A moment hierarchy for Mn₁₃ as a centred icosahedron

All 13 sites are Mn³⁺ (s = 2). H = Σ J Sᵢ·Sⱼ over 42 bonds (model values, cm⁻¹):
J = −8 on 1–13, 2–13, 3–13, 4–13, 5–13, 6–13, 7–13, 8–13, 9–13, 10–13, 11–13, 12–13
J = 4 on the path 1–2–…–12, 1–3, 1–6, 1–10, 1–12, 2–4, 2–9, 2–10, 3–5, 3–6, 4–8, 4–9, 5–7, 5–8, 6–12, 7–11, 7–12, 8–11, 9–11, 10–12
It has 1.2×10⁹ states and 120 site symmetries. Enclose its ground-state energy E₀.

Bounds are rounded outwards (lower ones down, upper ones up). Gaps and percentages come from the printed bounds.

Luttinger–Tisza. As a matrix, J + diag(μ) ⪰ 0 for μ = 8.95 on {1…12} and 26.54 on {13}. Then H + ½Σ μSᵢ² is a sum of squares, and E₀ ≥ −½Σ μ s(s+1) = −½(12×8.95×6 + 26.54×6) ≥ −401.82. With s² instead, unentangled states have ⟨H⟩ ≥ −267.88.

Or split H into solvable pieces and their symmetry images, and add up the minima. S(A) sums the spins on the sites A:
  S(1,2,3)² ≥ 0 [20 images]
  −8 S₁·S₁₃ ≥ −8×2×2 = −32 [12 images]
Pairs in several pieces get their full J: 2×2 = 4 on 1–2 (and pairs equivalent by symmetry). Subtract the squares' s(s+1) terms, 60×6 = 360. So E₀ ≥ −12×32 − 360 = −744.

Matrix-product states of spin 8 keeping 10, 30, 100 and 300 multiplets (32 s) certify E₀ ≤ −277.01, −289.27, −294.85 and −295.69. From below, minimize ⟨H⟩ over moments that obey ⟨O†O⟩ ≥ 0 for O in a growing span of operators, and two commutator conditions that any ground state meets. Quadratics are Sᵢ·Sⱼ, Sᵢ×Sⱼ and the symmetric traceless tensors SᵢᵃSⱼᵇ (also with i = j). Gaps are relative to the best trial energy, −295.69:
  the identity and the 13 spins, which is Luttinger–Tisza with the best μ (4 moments, <0.1 s): E₀ ≥ −401.60, gap 36%
  + quadratics on the 42 bonds (43 moments, 0.1 s): E₀ ≥ −333.53, gap 13%
  + quadratics on all 78 pairs (56 moments, 0.1 s): E₀ ≥ −309.05, gap 4.5%
  + ⟨[H, Sᵢ·Sⱼ×Sₖ]⟩ = 0 (56 moments, <0.1 s): E₀ ≥ −308.99, gap 4.5%
  + ⟨[O†, [H, O]]⟩ ≥ 0 (56 moments, 0.4 s): E₀ ≥ −307.39, gap 4.0%
  + Sᵢ(Sⱼ·Sₖ) and Sᵢ·Sⱼ×Sₖ on connected sites (637 moments, 3 s): E₀ ≥ −302.99, gap 2.5%
So −23.307 ≤ E₀/13 ≤ −22.745. Entanglement gains at least −267.88 + 295.69 = 27.81 cm⁻¹, and the enclosure's width, 7.3, is 26% of that.

The quadratics gain 92.55 in reaching −309.05. That bound falls to −335.46 (29% of the gain lost) without Sᵢ·Sⱼ, falls to −393.97 (92% of the gain lost) without Sᵢ×Sⱼ and barely changes without the tensors.

Uncertified mean ⟨Sᵢ·Sⱼ⟩ in the last relaxation (trial state in brackets):
  distance 1: −1.74 (−1.66) on 30 pairs like 1–2, 0.98 (1.00) on 12 pairs like 1–13
  distance 2: 1.88 (1.75) on 30 pairs like 1–4, −3.34 (−2.95) on 6 pairs like 1–8
The pieces' gap of 152% arises as the trial state's unrounded correlations give S(1,2,3)² ≈ 8.0 against 0 and −8 S₁·S₁₃ ≈ −8 against −32.

With ⟨H⟩ at most the trial energy, quadratics and commutators certify that in any ground state ⟨Sᵢ·Sⱼ⟩, averaged over the 12 pairs like 1–13, is in [0.47, 1.5], out of [−6, 4]. Likewise 28.6 ≤ S(S+1) ≤ 131.6, so the total spin is between 5 and 10.